Weighted Anderson clusters for the spin-½ Heisenberg dimerized J₁–J₂ chain

Each cell n ∈ ℤ has spins aₙ and bₙ of length ½ (ħ = 1), and

H = Σₙ [aₙ·bₙ + 0.5 bₙ·aₙ₊₁ − 0.25 (aₙ·aₙ₊₁ + bₙ·bₙ₊₁)].

Bound the ground-state energy per cell, e, by sharing each coupling among its copies in a finite cluster, equally and then optimally.

Gaps and percentage ranges come from the printed, rounded bounds, and the ranges are rounded outwards (lower ends down, upper ends up).

If the translates of K add up to H, then e is at least K's lowest level. All bounds are verified and rounded outwards. On the consecutive sites a₁, b₁, a₂, b₂ (written a₁…b₂), equal shares give

K = (1/2) (a₁·b₁ + a₂·b₂ + b₁·a₂) − (1/4) (a₁·a₂ + b₁·b₂).

For total spin 0, with a₁ + b₁ of length 0 or 1, the matrix is [[−3/4, √3/4], [√3/4, 1/4]]. The sectors of K begin at −(1 + √7)/4 ≈ −0.9114 for total spin 0 (2 multiplets), −0.576 for 1 (3) and 0.25 for 2 (1). So e ≥ −0.912.

On a₁…a₃, equal shares give

K = (1/2) (a₁·b₁ + a₂·b₂) + (1/4) (b₁·a₂ + b₂·a₃) − (1/8) (a₁·a₂ + a₂·a₃) − (1/4) b₁·b₂.

The sectors of K begin at −0.8703 for total spin ½ (5 multiplets), −0.420 for 3/2 (4) and 0.25 for 5/2 (1). So e ≥ −0.871.

The lowest multiplet has ⟨a₁·b₁⟩ = −0.68 and ⟨a₂·b₂⟩ = −0.60; ⟨b₁·a₂⟩ = −0.24 and ⟨b₂·a₃⟩ = −0.32; ⟨a₁·a₂⟩ = 0.177 and ⟨a₂·a₃⟩ = 0.207. To first order, moving part of a positive coupling to a copy with a higher mean, or of a negative coupling to a copy with a lower mean, raises the level, though the joint optimum need not follow this for every copy. Optimizing and rounding gives

K = 0.25 a₁·b₁ + 0.75 a₂·b₂ + 0.35 b₁·a₂ + 0.15 b₂·a₃ + 0.05 a₁·a₂ − 0.3 a₂·a₃ − 0.25 b₁·b₂.

The sectors of K begin at −0.8594 for total spin ½, −0.600 for 3/2 and 0.25 for 5/2. So e ≥ −0.860.

Matrix-product states of bond dimension χ give e ≤ −0.791 (χ = 2), −0.8385 (χ = 4) and −0.83968 (χ = 8 to 48). For 13 of the 22 clusters tried, picked by their results, the table has the lower bound with equal shares, that level's total spin, and the bound with optimized shares. A gap is the distance to −0.83968 as a fraction of |e| ≈ 0.83968.

cluster | spins | states | equal shares | total spin | gap | optimized | gap | time
a₁…b₂ | 4 | 16 | −0.912 | 0 | 8.6% | −0.912 | 8.6% | 0.02 s
a₁…a₃ | 5 | 32 | −0.871 | ½ | 3.7% | −0.860 | 2.4% | 0.02 s
b₁…a₄ | 6 | 64 | −0.867 | 0 | 3.3% | −0.860 | 2.4% | 0.02 s
a₁…a₄ | 7 | 128 | −0.861 | ½ | 2.5% | −0.8461 | 0.76% | 0.07 s
b₁…a₅ | 8 | 256 | −0.853 | 0 | 1.6% | −0.8461 | 0.76% | 0.2 s
a₁…a₅ | 9 | 512 | −0.856 | ½ | 1.9% | −0.8421 | 0.29% | 0.3 s
b₁…a₆ | 10 | 1024 | −0.8477 | 0 | 0.96% | −0.8420 | 0.28% | 2 s
a₁…a₆ | 11 | 2048 | −0.852 | ½ | 1.5% | −0.84064 | 0.11% | 0.9 s
b₁…b₆ | 11 | 2048 | −0.852 | ½ | 1.5% | −0.84064 | 0.11% | 0.8 s
a₁…b₆ | 12 | 4096 | −0.856 | 0 | 1.9% | −0.84063 | 0.11% | 9 s
b₁…a₇ | 12 | 4096 | −0.8454 | 0 | 0.68% | −0.84060 | 0.11% | 9 s
b₁…b₇ | 13 | 8192 | −0.850 | ½ | 1.2% | −0.84012 | 0.052% | 11 s
b₁…a₈ | 14 | 16384 | −0.8443 | 0 | 0.55% | −0.84049 (unconverged) | 0.096% | 17 s

So −0.84012 ≤ e ≤ −0.83968. The lower bound comes from the row b₁…b₇, by a separate certificate that is not printed. Optimized, a₁…a₅ already beats the −0.8443 of 14 spins with equal shares. On b₁…b₆ optimizing gains 0.01136. With the rest kept equal, reweighting aₙ·bₙ alone recovers 66% of the unrounded gain; bₙ·aₙ₊₁ alone, 24%; aₙ·aₙ₊₁ and bₙ·bₙ₊₁ alone, 22% (separate gains need not add up).

On b₁…b₇, the rounded shares below, listed from left to right, prove e ≥ −0.84065. This cluster's −0.84012 in the table above uses the shares before rounding. At the optimum, some state of the lowest level gives all copies of a term one mean. The means are uncertified.

term | copies' means at equal shares | new shares | common mean at the optimum | trial state
aₙ·bₙ | −0.61, −0.65, −0.66, −0.66, −0.66, −0.70 | 0.1, 0.24, 0.3, 0.25, 0.11, 0 | −0.665 | −0.667
bₙ·aₙ₊₁ | −0.33, −0.22, −0.21, −0.20, −0.20, −0.20 | −0.03, 0.1, 0.18, 0.18, 0.09, −0.02 | −0.200 | −0.197
aₙ·aₙ₊₁ | 0.15, 0.15, 0.15, 0.15, 0.15 | 0.07, 0.01, −0.09, −0.14, −0.1 | 0.150 | 0.148
bₙ·bₙ₊₁ | 0.21, 0.16, 0.15, 0.15, 0.15, 0.16 | −0.11, −0.13, −0.07, 0.01, 0.05, 0 | 0.150 | 0.148

The classical energy is −0.5, so fluctuations deepen it by 67.9 to 68.1%. Linear spin-wave theory gives −0.7425, above [−0.84012, −0.83968].

With coupling J on aₙ·aₙ₊₁ and bₙ·bₙ₊₁, the cluster a₁…a₃ has these rounded best shares. The upper bounds use χ ≤ 16.

J | equal-share bound | shares of aₙ·bₙ | bₙ·aₙ₊₁ | aₙ·aₙ₊₁ | e ≥ | e ≤
−0.125 | −0.829 | 0.25, 0.75 | 0.5, 0 | 0.25, −0.375 | −0.818 | −0.805
−0.375 | −0.917 | 0.3, 0.7 | 0.3, 0.2 | −0.1, −0.275 | −0.908 | −0.878
−0.5 | −0.968 | 0.25, 0.75 | 0.25, 0.25 | −0.25, −0.25 | −0.958 | −0.921
−0.75 | −1.075 | 0.25, 0.75 | 0.25, 0.25 | −0.25, −0.5 | −1.068 | −1.014